Density-matrix conditions for a Möbius ladder with 4 rungs in the extended Hubbard model

The eight sites have one orbital each, and the 12 bonds are 1–2–…–8, 1–5, 1–8, 2–6, 3–7 and 4–8. The Hamiltonian is H = −t Σ hᵢⱼ + U Σ nᵢ↑nᵢ↓ + V Σ (nᵢ − 1)(nⱼ − 1), where hᵢⱼ = Σσ (c†ᵢσ cⱼσ + h.c.) hops along a bond. Here t = 1, U = 2 and V = 1 on the bonds, so energies are in units of t.

We bound E₀, the lowest energy of this finite lattice model with eight electrons and any spin, by minimizing ⟨H⟩ under conditions that every two-electron density matrix obeys. The dual solutions are verified in interval arithmetic.

Bounds are rounded outwards (lower ones down, upper ones up). Gaps, gains and their percentages come from the printed numbers.

The one-electron levels are −3, −1 (twice), −0.414 (twice), 1 and 2.414 (twice), so eight free electrons leave an open shell, with two in the two orbitals at −0.414. The best determinant found, with Sᶻ = 1, gives E₀ ≤ −8.557 and a Lanczos vector of spin 1 over 4900 determinants gives E₀ ≤ −9.020, a correlation energy of 0.463.

Averaged over spin rotations and the 16 permutations of the sites that preserve H, the one- and two-electron density matrices have 100 distinct entries, which fix ⟨H⟩ and are tied by ⟨Σnᵢ⟩ = 8 and ⟨c†c(Σnᵢ − 8)⟩ = 0. Condition D asks for ⟨A†A⟩ ≥ 0 for every combination A of products cc, which gives blocks of 36 singlet and 28 triplet pairs. Alone, it lets all 28 electron pairs take the ground state of two electrons with the one-body terms divided by 7, after the products of charges are expanded. That energy is at least −1.4595 for a singlet and −1.3158 for a triplet, so E₀ ≥ 12 + 28×(−1.4595) = −28.8660. This puts 6.06 electrons in one orbital.

Q does the same for c†c†, and G for c†c less a constant, with 64 charge and 64 spin operators. T1 and T2 ask for ⟨A†A + AA†⟩ ≥ 0 with A made of ccc or of c†cc, in which three-electron terms cancel; T2 has 512 spin-½ and 224 spin-3/2 operators. Symmetry splits the blocks further.

conditions | largest block | seconds | E₀ ≥ | gap/correlation energy
DQ | 12 | 0.08 | −13.576 | 984%
DG | 16 | 0.2 | −9.413 | 85%
DQG | 16 | 0.2 | −9.362 | 74%
DQG + T1 | 42 | 0.6 | −9.228 | 45%
DQG + T2 terms within a bond | 20 | 0.2 | −9.362 | 74%
DQG + T2 terms on any two sites | 44 | 0.3 | −9.362 | 74%
DQG + T1 + T2 | 128 | 4.1 | −9.146 | 27%

The optima found violate the missing conditions by these lowest eigenvalues, for A with a unit vector of coefficients over distinct products of spin orbitals.

optimum | Q (singlet, triplet) | G (charge, spin) | T1 (spin ½, 3/2) | T2 (spin ½, 3/2)
D | −2.4, −2.4 | −5.8, −18 | −2.8, −2.8 | −18, −18
DQ | imposed | −0.68, −0.25 | −0.42, −0.34 | −0.92, −0.35
DG | −0.10, −0.050 | imposed | −0.11, −0.068 | −0.11, −0.076
DQG | imposed | imposed | −0.024, −0.031 | −0.043, −0.022
DQG + T1 | imposed | imposed | imposed | −0.025, −0.0062

A most violated T2 operator at the DQG optimum has 0%, 28% and 72% of its weight on one, two and three sites. Of the 0.216 that T1 and T2 gain together, T1 alone brings 62% and T2 within bonds 0%. Taking one block out of DQG lowers its unrounded bound by 4.187 for G's charge block, 0.127 for G's spin block, 0.035 for Q's triplets, 0.030 for D's triplets, 0.012 for Q's singlets and 0.006 for D's singlets. Some of the uncertified optimal moments compare with the symmetry-averaged trial state's as follows.

moment | DQ | DQG | all five | trial state
⟨n₁↑n₁↓⟩ | 0.102 | 0.249 | 0.237 | 0.234
⟨h₁₂⟩ | 0.501 | 0.837 | 0.846 | 0.857
⟨h₁₅⟩ | 0.490 | 0.867 | 0.876 | 0.890
⟨S₁·S₂⟩ | −0.086 | −0.071 | −0.064 | −0.062
⟨S₁·S₅⟩ | −0.082 | −0.067 | −0.071 | −0.066
natural occupation 3 | 1.314 | 1.839 | 1.845 | 1.874
natural occupation 4 | 1.117 | 1.087 | 1.091 | 1.083
natural occupation 5 | 1.117 | 1.087 | 1.091 | 1.083
natural occupation 6 | 0.686 | 0.088 | 0.086 | 0.050

As the electron number N varies, the first three rungs give these lower bounds.

N | best determinant | trial spin | E₀ ≤ | DQ | DG | DQG | last gap/correlation energy
4 | −5.199 | 0 | −5.490 | −6.268 | −5.578 | −5.577 | 30%
5 | −7.021 | 1/2 | −7.444 | −9.283 | −7.691 | −7.681 | 56%
6 | −8.411 | 0 | −8.983 | −11.820 | −9.121 | −9.121 | 24%
7 | −8.669 | 1/2 | −9.225 | −13.188 | −9.645 | −9.615 | 70%
8 | −8.557 | 1 | −9.020 | −13.576 | −9.413 | −9.362 | 74%
9 | −7.586 | 1/2 | −8.034 | −11.607 | −8.467 | −8.373 | 76%
10 | −6.238 | 0 | −6.641 | −8.503 | −6.780 | −6.718 | 19%